Ground-state bootstrap of a Kerr oscillator with one-photon driving

A bosonic mode a has, with no cut-off on the number of quanta,
  H = a†²a² + a†a − 3(a† + a).
Bound its lowest eigenvalue E₀ on both sides.

Bounds, including derived ones, are rounded outwards (lower ones down, upper ones up). Widths and growth factors come from the printed numbers, and keep two significant digits.

Means are taken in a ground state, averaged over complex conjugation, so they are real. The equation of motion is
  [a, H] = 2a†a² + a − 3
For y(m, n) = ⟨a†ᵐaⁿ⟩, stationarity is the recursion
  2(m − n) y(m + 1, n + 1) + (m − n)(m + n) y(m, n) + 3n y(m, n − 1) − 3m y(m − 1, n) = 0
Some of its first cases, as ⟨[O, H]⟩ = 0, are
  O = a: 2⟨a†a²⟩ + ⟨a⟩ − 3 = 0
  O = a²: 4⟨a†a³⟩ + 4⟨a²⟩ − 6⟨a⟩ = 0
  O = a†a²: 2⟨a†²a³⟩ + 3⟨a†a²⟩ + 3⟨a²⟩ − 6⟨a†a⟩ = 0
  O = a³: 6⟨a†a⁴⟩ + 9⟨a³⟩ − 9⟨a²⟩ = 0
No operator lowers the ground energy, so ⟨O†[H, O]⟩ ≥ 0:
  O = a: −2⟨a†²a²⟩ − ⟨a†a⟩ + 3⟨a⟩ ≥ 0
  O = a†: 2⟨a†²a²⟩ + 5⟨a†a⟩ − 3⟨a⟩ + 1 ≥ 0
  O = a†a: 3⟨a⟩ ≥ 0
  O = a²: −4⟨a†³a³⟩ − 4⟨a†²a²⟩ + 6⟨a†a²⟩ ≥ 0
  O = a†²: 4⟨a†³a³⟩ + 28⟨a†²a²⟩ − 6⟨a†a²⟩ + 40⟨a†a⟩ − 12⟨a⟩ + 8 ≥ 0

For a short certificate, H equals −4.227 + v†Gv, where the positive pivots of G's Gaussian elimination show that it is a sum of squares:
  v = (a², a†a, a, a†, 1), G = [0.5153, 0, −0.7788, 0, 0.3644; 0, 0.4847, 0.9668, −0.188, −1.359; −0.7788, 0.9668, 3.1576, −0.3644, −3.325; 0, −0.188, −0.3644, 0.0757, 0.513; 0.3644, −1.359, −3.325, 0.513, 4.1513], pivots ≈ 0.52, 0.48, 0.052, 6.3×10⁻⁴, 0.0035
So E₀ ≥ −4.227.

By themselves, squares O†O with O above degree 2 add nothing, since their leading terms can't cancel. They count in the rows that impose both ⟨O†O⟩ ≥ 0 and ⟨O†[H, O]⟩ ≥ 0. The table has the least and greatest ⟨H⟩ that the constraints allow, for all O up to a degree, from exactly checked semidefinite duals. The width between them is relative to 0.221, the best upper bound's gain over the best coherent state, whose energy is about −4.

constraints | free moments | lower | upper | width | seconds
squares only | 8 | −4.220814 | none | — | 0.02
both, degree 2 | 7 | −4.220814 | −4.195 | 0.12 | 0.03
both, degree 3 | 10 | −4.220717300 | −4.220717257 | 1.9×10⁻⁷ | 0.06

A trial state with 70 oscillator states gives E₀ ≤ −4.220717284. With constraints left out at degree 3, each bound's distance from the opposite end of the best interval, [−4.220717300, −4.220717284], grows by the factor in brackets:

restriction | lower | upper
O above degree 2 only annihilates | −4.220781 (×4000) | −4.22031 (×9500)
O above degree 2 has at most one creation operator | −4.220731 (×860) | −4.22055 (×3900)
⟨O†[H, O]⟩ ≥ 0 only to degree 2, stationarity kept | −4.22071769 (×25) | −4.22057 (×3400)
⟨O†O⟩ only to degree 2 | −4.220779 (×3900) | −4.21997 (×17000)

With ⟨H⟩ at most the trial state's energy, the constraints bound other means, beside uncertified values.

mean of | certified at degree 3 | an optimum with squares only
a†a | [1.13299, 1.13300] | 1.13
a†²a² | [0.87428, 0.87429] | 0.87
a† + a | [2.07599, 2.07600] | 2.08
a†² + a² | [1.72915, 1.72916] | 1.73

The best coherent state, rounded to a = 1, gives E₀ ≤ −4.000. On the Fock states |0⟩, |1⟩, |2⟩, |3⟩, |4⟩,
  H = [0, −3, 0, 0, 0; −3, 1, −3√2, 0, 0; 0, −3√2, 4, −3√3, 0; 0, 0, −3√3, 9, −6; 0, 0, 0, −6, 16],
and the vector (0.71, 1, 0.73, 0.33, 0.1) gives E₀ ≤ −4.2126. The ratio ⟨a†²a²⟩/⟨a†a⟩² is in [0.6810, 0.6811], so the number distribution is narrower than Poisson's. The variance of a + a† is in [0.6853, 0.6855], below the vacuum's 1.